A donor in a parabolic wire

The confinement has ω_x = 0.4 and ω_y = 0.4. In effective atomic units and without spin, H = ½p² + 0.08x² + 0.08y² − 1/r. Enclose E, the second level with L_z = m = 1 and even parity under z → −z, in the 3D continuum.

Bounds, including intermediate ones, are rounded outwards (lower ones down, upper ones up), and each ε up to which W ≥ 0 is proved is rounded down. Gaps and percentages come from the printed numbers.

Expanded, H = H₀ − 1/r with H₀ = ½p² + 0.08ρ², where ρ² = x² + y². Its transverse frequency is 0.4. Its spectrum in the sector starts at E₀ = 2·0.4 = 0.8.

Dropping the harmonic terms leaves the Coulomb level n = 3, so E ≥ −1/18. The tangent 0.08ρ² ≥ 0.3919 − 0.48/ρ² turns |m| = 1 into 0.2 and n into 2.2, so E ≥ 0.2885. Giving 0.165p² to the attraction puts its level n = 3 at −(1/18)/0.33. Then H₀ − 0.165p² starts at 0.8·√0.67 ≥ 0.6548. Together, E ≥ 0.4864.

To prove E ≥ ε, show that H − ε has at most one negative eigenvalue. For a share t of the kinetic energy, write H − ε = [t(p² + λ²)/2 − 1/r] + W. The bracket is diagonal in the Sturmians, which are Coulomb functions with the common exponent λ and ⟨1/r⟩ = 1. Its entries are tλn − 1, with n = radial nodes + ℓ + 1, so only the first few are negative. If W ≥ 0, then W ≥ WP(PWP)⁻¹PW for any projector P (Aronszajn), and with P on a few Sturmians that leaves a finite matrix. For one function φ, with w = ⟨s, Wφ⟩ on each Sturmian s, the determinant changes sign, so that one negative eigenvalue is lifted, if ⟨φ, Wφ⟩ + Σw²/(tλn − 1) < 0. Sturmians left out of a table have w = 0.

Take t = 0.21, λ = 1.3 and ε = 0.53. Then H₀ − 0.105p² starts at 0.8·√0.79 ≥ 0.71105. That is at least ε + tλ²/2 = 0.70745, so W ≥ 0. For the single Sturmian φ with nℓ = 3p,
  Wφ = [3.081/r − 1.375 + 0.08ρ²]φ.
The table has each operator's element between s and φ at λ = 1. By scaling, w is their sum with the weights −1.375/1.3 ≈ −1.0577 and 0.08/1.3³ ≈ 0.036413, plus 3.081 for s = φ.
s (nℓ) | overlap | ρ² | w | tλn − 1 | w²/(tλn − 1)
2p | −1 | −18 | 0.4023 | −0.454 | −0.3565
3p | 3 | 48 | 1.656 | −0.181 | −15.15
4p | −√10/2 | −18√10 | −0.4003 | 0.092 | 1.742
4f | 0 | 4√15 | 0.5641 | 0.092 | 3.459
5p | 0 | 72√5/5 | 1.172 | 0.365 | 3.763
5f | 0 | −14√30/5 | −0.5584 | 0.365 | 0.8543
6p | 0 | −6√35/5 | −0.2585 | 0.638 | 0.1047
6f | 0 | 6√15/5 | 0.1692 | 0.638 | 0.04487
The last column and ⟨φ, Wφ⟩ = 1.656 add up to −3.9 < 0. That lifts one of the two negative eigenvalues, so E ≥ 0.53.

Now P takes all Sturmians with n ≤ N. The upper bound is Rayleigh–Ritz's in the same shells, with its own λ, and both are checked in interval arithmetic.
N | functions | λ | t | lower | upper | gap/binding | seconds, given λ
3 | 2 | 1.1 | 0.23 | 0.56 | 1.42 | 7.2 | 0.008
4 | 4 | 1.4 | 0.15 | 0.590 | 0.96 | 3.1 | 0.009
6 | 9 | 1.4 | 0.12 | 0.632 | 0.79 | 1.3 | 0.01
8 | 16 | 1.4 | 0.102 | 0.658 | 0.723 | 0.54 | 0.01
11 | 30 | 1.2 | 0.114 | 0.6709 | 0.700 | 0.24 | 0.02
15 | 56 | 1.5 | 0.081 | 0.6757 | 0.6846 | 0.074 | 0.02
21 | 110 | 2 | 0.0503 | 0.6787 | 0.68040 | 0.014 | 0.04
29 | 210 | 2 | 0.05 | 0.679743 | 0.679865 | 0.0010 | 0.07
41 | 420 | 2 | 0.0499 | 0.6798329 | 0.67983551 | 2.2e-5 | 0.5
52 | 676 | 2.5 | 0.034 | 0.679835112 | 0.679835172 | 5.0e-7 | 0.7
The binding energy obeys 0.120164828 ≤ E₀ − E ≤ 0.120164888, and relative gaps use its lower end. The earlier lower bounds fall short of the best upper one by 612% (free atom), 326% (tangent), 161% (shared kinetic energy) and 125% (one-function projection). For a host like InP (mass 0.08, permittivity 12.5) the energy unit is 13.9 meV, so this level lies about 1.67 meV below E₀.

Keeping only the lowest angular momenta, at N = 29 and the same λ, with t searched afresh:
max ℓ | its weight in ψ at N = 52 (uncertified) | lower | upper
1 | 0.1034 | 0.51 | 1.19
3 | 0.3729 | 0.609 | 0.89
5 | 0.2789 | 0.655 | 0.764
7 | 0.1401 | 0.665 | 0.719
9 | 0.0616 | 0.6700 | 0.699

At N = 29 and λ = 2, a small t leaves more Sturmians with tλn < 1, and a large t makes W ≥ 0 fail sooner:
t | 1/(tλ) | W ≥ 0 is proved up to ε = | lower
0.005 | 100 | 0.7879 | none found
0.01 | 50.0 | 0.7759 | none found
0.03 | 16.7 | 0.7279 | 0.67905
0.05 | 10.0 | 0.679743 | 0.679743
0.1 | 5.00 | 0.5589 | 0.558

The best Ritz function's moments (uncertified) are ⟨1/r⟩ ≈ 0.193, ⟨ρ²⟩ ≈ 4.85 and ⟨z²⟩ ≈ 41.0.

Other levels, bounded the same way:
sector | level | lower | upper | level − E ≥ | ≤
m = 0, even in z | 1 | −0.38232 | −0.38224 | −1.06216 | −1.06207
m = 0, odd in z | 1 | 0.15170 | 0.15171 | −0.52814 | −0.52812
m = 1, odd in z | 1 | 0.60520 | 0.60521 | −0.07464 | −0.07462
m = 1, even in z | 1 | 0.38139 | 0.38143 | −0.29845 | −0.29840

Varying a factor on the confining frequencies:
factor | E₀ | binding at least | at most
0.3 | 0.24 | 0.09414 | 0.09416
0.7 | 0.56 | 0.11190 | 0.11191
1 | 0.8 | 0.12016 | 0.12017
1.4 | 1.12 | 0.12821 | 0.12823